A three-state model of the dipole moment μ_z of GaAs, bounded by hand

GaAs has a bond of 2.19 Å, with z pointing from Ga to As. Take the Coulomb Hamiltonian Ĥ of 8 electrons (56 more are frozen) in 8 orbitals: 13σ² 14σ² 7π⁴ of Hartree–Fock (RHF) in cc-pVTZ, and the 4 virtual combinations closest to the STO-3G space. A is the dipole moment μ_z, Σqz over all charges q, about the centre of nuclear charge (in D).

Keep only the RHF determinant Φ and the normalized parts 14σ 7π → 15σ 8π of ĤΦ and 14σ → 15σ of AΦ. In that order, rounding defines a finite model. With rows separated by semicolons, the energy above Φ's, in 0.01 Eh, is
H = [0, 12, 0; 12, 58, −2; 0, −2, 26],
and A = −3.771 + 0.1B, with
B = [0, 0, 83; 0, 52, 80; 83, 80, −5].
Enclose ⟨B⟩ in the lowest eigenvector ψ of H, whose eigenvalue is E₀. Bounds are rounded outwards.

The bounds on s² and 2sΔ, and the second proof's energy U, are rounded up before they are used. Widths and the percentage come from the printed numbers.

Without its first row and column, H has Gershgorin discs that start at 58 − 2 = 56 and 26 − 2 = 24. By interlacing, its second eigenvalue is at least β = 24. The discs of B give −168 ≤ B ≤ 158. A trial vector with mean energy U and variance σ² is within an angle of ψ whose sine s obeys s² ≤ σ²/(σ² + (β − U)²). If B has mean b and variance Δ² in it, splitting ψ along and across it gives b − 2sΔ − s²(b + 168) ≤ ⟨B⟩ ≤ b + 2sΔ + s²(158 − b).

Φ itself has U = b = 0, σ² = 12² = 144 and Δ² = 83² = 6889. So s² ≤ 144/(144 + 24²) ≈ 0.200, 2sΔ ≤ 74.3, and ⟨B⟩ lies in [−108, 106].

First-order perturbation theory gives (1, −12/58, 0/26), and 20 times that rounds to v = (20, −4, 0). Then v·v = 416, Hv = (−48, 8, 8) and Bv = (0, −208, 1340), so U = −992/416 ≈ −2.384615, σ² = 2432/416 − U² ≈ 0.15976, b = 832/416 ≈ 2.000 and Δ² = 1838864/416 − b² ≈ 4416. So s² ≤ 0.15976/(0.15976 + 26.385²) ≈ 0.000230, 2sΔ ≤ 2.02, and ⟨B⟩ lies in [−0.1, 4.1].

Correcting each entry but the first by its residual over H_ii − U gives (20, −4 + 1.5/60.4, −8/28.4), and 5 times that rounds to v = (100, −20, −1). Then v·v = 10401, Hv = (−240, 42, 14) and Bv = (−83, −1120, 6705), so U = −24854/10401 ≈ −2.3895779, σ² = 59560/10401 − U² ≈ 0.016290, b = 7395/10401 ≈ 0.711 and Δ² = 46218314/10401 − b² ≈ 4443. So s² ≤ 0.016290/(0.016290 + 26.39²) ≈ 2.34×10⁻⁵, 2sΔ ≤ 0.645, and ⟨B⟩ lies in [0.0, 1.4].

Correcting each entry but the first by its residual over H_ii − U gives (100, −20 + 5.8/60.4, −1 − 11.6/28.4), and 5 times that rounds to v = (500, −100, −7). Then v·v = 260049, Hv = (−1200, 214, 18) and Bv = (−581, −5760, 33535), so U = −621526/260049 ≈ −2.39003419, σ² = 1486120/260049 − U² ≈ 0.0025057, b = 50755/260049 ≈ 0.195 and Δ² = 1158111386/260049 − b² ≈ 4453. So s² ≤ 0.0025057/(0.0025057 + 26.39²) ≈ 3.60×10⁻⁶, 2sΔ ≤ 0.254, and ⟨B⟩ lies in [−0.06, 0.45].

A second proof needs no gap. If H + λB − L is positive, its mean in ψ gives λ⟨B⟩ ≥ L − E₀ ≥ L − U, with U = −2.39003 from the last v. Each L is just under the lowest eigenvalue of H + λB, found numerically, at the best of 12 round λ of each sign. For λ = 0.001 and L = −2.39006 that matrix is [2.39006, 12, 0.083; 12, 60.44206, −1.92; 0.083, −1.92, 28.38506]. Eliminating from the last row up, exactly but shown rounded, leaves [2.389817, 12.005614; 12.005614, 60.312189], and finally 2.389817 − 12.005614²/60.312189 ≈ 6×10⁻⁶. All pivots are positive, so ⟨B⟩ ≥ (−2.39006 + 2.39003)/0.001 = −0.03.

For λ = −0.001 and L = −2.39041 that matrix is [2.39041, 12, −0.083; 12, 60.33841, −2.08; −0.083, −2.08, 28.39541]. Eliminating from the last row up, exactly but shown rounded, leaves [2.390167, 11.99392; 11.99392, 60.186047], and finally 2.390167 − 11.99392²/60.186047 ≈ 1×10⁻⁵. All pivots are positive, so ⟨B⟩ ≤ (−2.39041 + 2.39003)/(−0.001) = 0.38.

The second proof's interval is about as wide as the overlap of the first's intervals. Together they put ⟨B⟩ in [0, 0.38], and this model's ⟨A⟩ in [−3.771, −3.733] D. Diagonalization (uncertified) gives E₀ = −2.39007, a second eigenvalue of 25.9 against β = 24, and ⟨B⟩ = 0.173, of whose size the width is 220%. With all ¹A₁ states of these orbitals, ⟨A⟩ would be −2.78; the bounds cover neither the truncation nor the rounding.